Moment hierarchy for the spin-1 Heisenberg model on the frustrated bilayer triangular lattice, J = (1, 0.5, 0.3)

Spins 1 sit on the infinite frustrated bilayer triangular lattice. Its 2D cell has two sites (A1, A2), and A1(1,0) is A1 shifted by (1,0) cells. Each cell's 13 bonds form three symmetry classes:
class 1, J₁ = 1: A1–A1(1,0), A1–A1(0,1), A1–A1(1,−1), A2–A2(1,0), A2–A2(0,1), A2–A2(1,−1) (in a layer, making separate nets)
class 2, J₂ = 0.5: A1–A2 (rungs, making dimers)
class 3, J₃ = 0.3: A1–A2(1,0), A1–A2(−1,0), A1–A2(0,1), A1–A2(0,−1), A1–A2(1,−1), A1–A2(−1,1) (diagonals between the layers, making a connected net)
H = Σ J Sᵢ·Sⱼ counts each bond once, with ħ = 1. Bound the ground-state energy per site, e.

Bounds and proved ranges are rounded outwards (lower ends down, upper ends up), and a tiny safety margin can shift even round values. Gaps and percentages come from the printed numbers.

Let c₁, c₂, c₃ be the means of ⟨S·S⟩ over each class. Then e = 3c₁ + 0.25 c₂ + 0.9 c₃. Squares give a first bound. Their four-spin terms cancel by S×S = iS, and an unbonded pair is given its extreme S·S.
Let S be A1's spin, and L₁ the sum over A1(1,0), A1(−1,0), A1(0,1), A1(0,−1), A1(1,−1), A1(−1,1), L₂ the spin of A2 and L₃ the sum over A2(1,0), A2(−1,0), A2(0,1), A2(0,−1), A2(1,−1), A2(−1,1). For U = −5.41 S − L₁ − 0.35 L₂ − 0.2 L₃ + iS×(L₁ + 0.35 L₂ + 0.2 L₃) and V = 5.41 + S·(L₁ + 0.35 L₂ + 0.2 L₃),
  0 ≤ U†·U + V² = 87.8043 + 29.46 S·L₁ + 10.9935 S·L₂ + 6.372 S·L₃ + 3L₁² + 2.1 L₁·L₂ + 1.2 L₁·L₃ + 0.3675 L₂² + 0.42 L₂·L₃ + 0.12 L₃².
On average S·L₁ = 6c₁, S·L₂ = c₂, S·L₃ = 6c₃, L₁² ≤ 30 + 12c₁, L₁·L₂ = 6c₃, L₁·L₃ ≤ 18 + 6c₂ + 12c₃, L₂² = 2, L₂·L₃ = 6c₁ and L₃² ≤ 30 + 12c₁, so 216.72 c₁ + 18.1935 c₂ + 65.232 c₃ ≥ −203.7393.
Multiplying by 0.01384 gives e ≥ −2.81976 + R, with the remainder R = 0.0006 c₁ − 0.0018 c₂ − 0.00282 c₃ (rounded away from zero). Since c₁ ≥ −2, c₂ ≤ 1 and c₃ ≤ 1, R ≥ −0.00582. So e ≥ −2.8256.

Any state bounds e from above. These repeat a unit along the given cell vectors, perhaps with commuting or disjoint gates on top, so that interval arithmetic can evaluate them on the infinite lattice.
optimized unit | repeated by | e ≤
six unentangled spins | (1,1) (1,−2) | −1.7 + 10⁻⁶
six spins with 39 commuting gates exp(−iθSᶻSᶻ), one a bond, in local axes | (1,1) (1,−2) | −1.9324
two 9-site clusters | (3,0) (0,3) | −1.8582
two 9-site clusters joined by six 3-site gates | (3,0) (0,3) | −1.9387

The matrix ⟨P†Q⟩ over any list of operators is positive semidefinite in every state. A ground state averaged over symmetries keeps its energy, so entries can be equated under translations and 24 point operations, and many vanish or coincide by spin symmetries and time reversal. Optimizing over the remaining entries, or moments, is a semidefinite program, whose dual certificate is verified in interval arithmetic. The list is centred on A1, with 1 included, and reach is the sum of an operator's sites' distances from the centre, in bonds. For example, with A1, A1(1,0), A2 as sites 0 to 2, the matrix's real part, summed over components, includes
P \ Q | S₀ | S₁ | S₂ | iS₀×S₁ | iS₀×S₂
S₀ | 2 | c₁ | c₂ | −c₁ | −c₂
S₁ | c₁ | 2 | c₃ | c₁ | 0
S₂ | c₂ | c₃ | 2 | 0 | c₂
iS₀×S₁ | −c₁ | c₁ | 0 | 4 − c₁ − ⟨(S₀·S₁)²⟩ | 2c₃ − Re⟨(S₀·S₁)(S₀·S₂)⟩
iS₀×S₂ | −c₂ | 0 | c₂ | 2c₃ − Re⟨(S₀·S₁)(S₀·S₂)⟩ | 4 − c₂ − ⟨(S₀·S₂)²⟩

rung | operators added (how many) | moments | e ≥ | relative gap to −1.9387 | uncertified c₁, c₂, c₃ | seconds
1 | Sᵢ to reach 1 (14) | 7 | −3.4001 | 75% | −1.00, 2.00, −1.00 | <0.1
2 | Sᵢ to reach 3 (74) | 31 | −3.4001 | 75% | −1.00, 2.00, −1.00 | <0.1
3 | Sᵢ·Sⱼ on bonds to reach 4 (187) | 253 | −3.4001 | 75% | −1.00, 2.00, −1.00 | 0.5
4 | Sᵢ×Sⱼ on bonds to reach 3 (127) | 488 | −2.1688 | 12% | −0.66, 0.84, −0.45 | 2
5 | rank-2 SᵢSⱼ on bonds to reach 3 (127) | 488 | −2.1686 | 12% | −0.66, 0.84, −0.45 | 2
6 | products of spins two steps apart to reach 2 (180) | 1105 | −2.0911 | 7.9% | −0.64, 0.83, −0.43 | 4
7 | Sᵢ to reach 6 (254); Sᵢ·Sⱼ on bonds to reach 6 (397); Sᵢ×Sⱼ on bonds to reach 4 (187); rank-2 SᵢSⱼ on bonds to reach 6 (397) | 3070 | −2.0787 | 7.2% | −0.63, 0.83, −0.43 | 61
Rank 2 is the symmetric traceless part of the tensor product, and pairs two steps apart get all three products. The levels of a bond require −c₂ ≥ −1, but rungs 1, 2 and 3 have −2.00, −2.00 and −2.00. Rung 4 has −0.84.

Starting from rung 6's −2.0911, each group of operators is either dropped or extended by one shell, and the extensions' gains were used to choose rung 7:
operators | e ≥ if dropped | next reach (how many) | moments | e ≥ if extended
Sᵢ | −2.6213 | 4 (122) | 1123 | −2.0839
Sᵢ·Sⱼ on bonds | −2.1730 | 5 (307) | 1409 | −2.0911
Sᵢ×Sⱼ on bonds | −2.1731 | 4 (187) | 1418 | −2.0909
rank-2 SᵢSⱼ on bonds | −2.0911 | 4 (187) | 1418 | −2.0911
products of spins two steps apart | −2.1686 | 3 (540) | 1893 | −2.0900
Dropping Sᵢ costs most, 0.5302 or 348% of that rung's gap. Of the extensions that were run, that of Sᵢ gains most, 0.0072 or 4.7% of that rung's gap. Adding Sᵢ×Sⱼ on bonds gained 1.2313 at first, but only 0.082 of that is lost by dropping them now.

Rung 7 raises the −2.8256 worked out above to −2.0787, with a separate certificate that isn't printed. So −2.0787 ≤ e ≤ −1.9387, which is 0.2387 to 0.3787 below the unentangled state's −1.7. Minimizing and maximizing a mean under rung 6 and e ≤ −1.9387 bounds it too.
symmetry-averaged mean | rung 7, uncertified | best trial state | proved range
c₁ | −0.634 | −0.591 | −0.652 to −0.551
c₂ | 0.834 | 0.833 | ≥ −0.217 (valid, but the solve stopped short)
c₃ | −0.429 | −0.417 | −0.592 to 0.060
S·S on A1–A1(1,1) (2 steps) | 0.852 | not run | 0.418 to 0.996
S·S on A1–A1(2,0) (2 steps) | −0.356 | not run | −0.580 to 0.167
S·S on A1–A1(2,1) (3 steps) | −0.439 | not run | −0.621 to −0.085
S·S on A1–A2(2,1) (3 steps) | −0.418 | not run | not run
S·S on A1–A1(2,2) (4 steps) | 0.842 | not run | not run

At other values of J₃, rung 6 and a state with commuting gates, its repeating unit and angles chosen afresh for each row, give these bounds, beside the rung's uncertified means:
J₃ | e ≥ | e ≤ | relative gap | c₁ | c₂ | c₃ | S·S on A1–A1(1,1)
−0.3 | −2.5751 | −2.4067 | 7.0% | −0.62 | −1.15 | 0.48 | 0.87
−0.1 | −2.2897 | −2.1260 | 7.7% | −0.63 | −1.10 | 0.46 | 0.85
0.1 | −2.0270 | −1.8521 | 9.4% | −0.64 | −0.91 | 0.39 | 0.82
0.5 | −2.3732 | −2.2202 | 6.9% | −0.62 | 0.95 | −0.50 | 0.88
0.7 | −2.6861 | −2.5256 | 6.4% | −0.60 | 0.99 | −0.54 | 0.90
1.1 | −3.3605 | −3.1682 | 6.1% | −0.56 | 1.00 | −0.58 | 0.90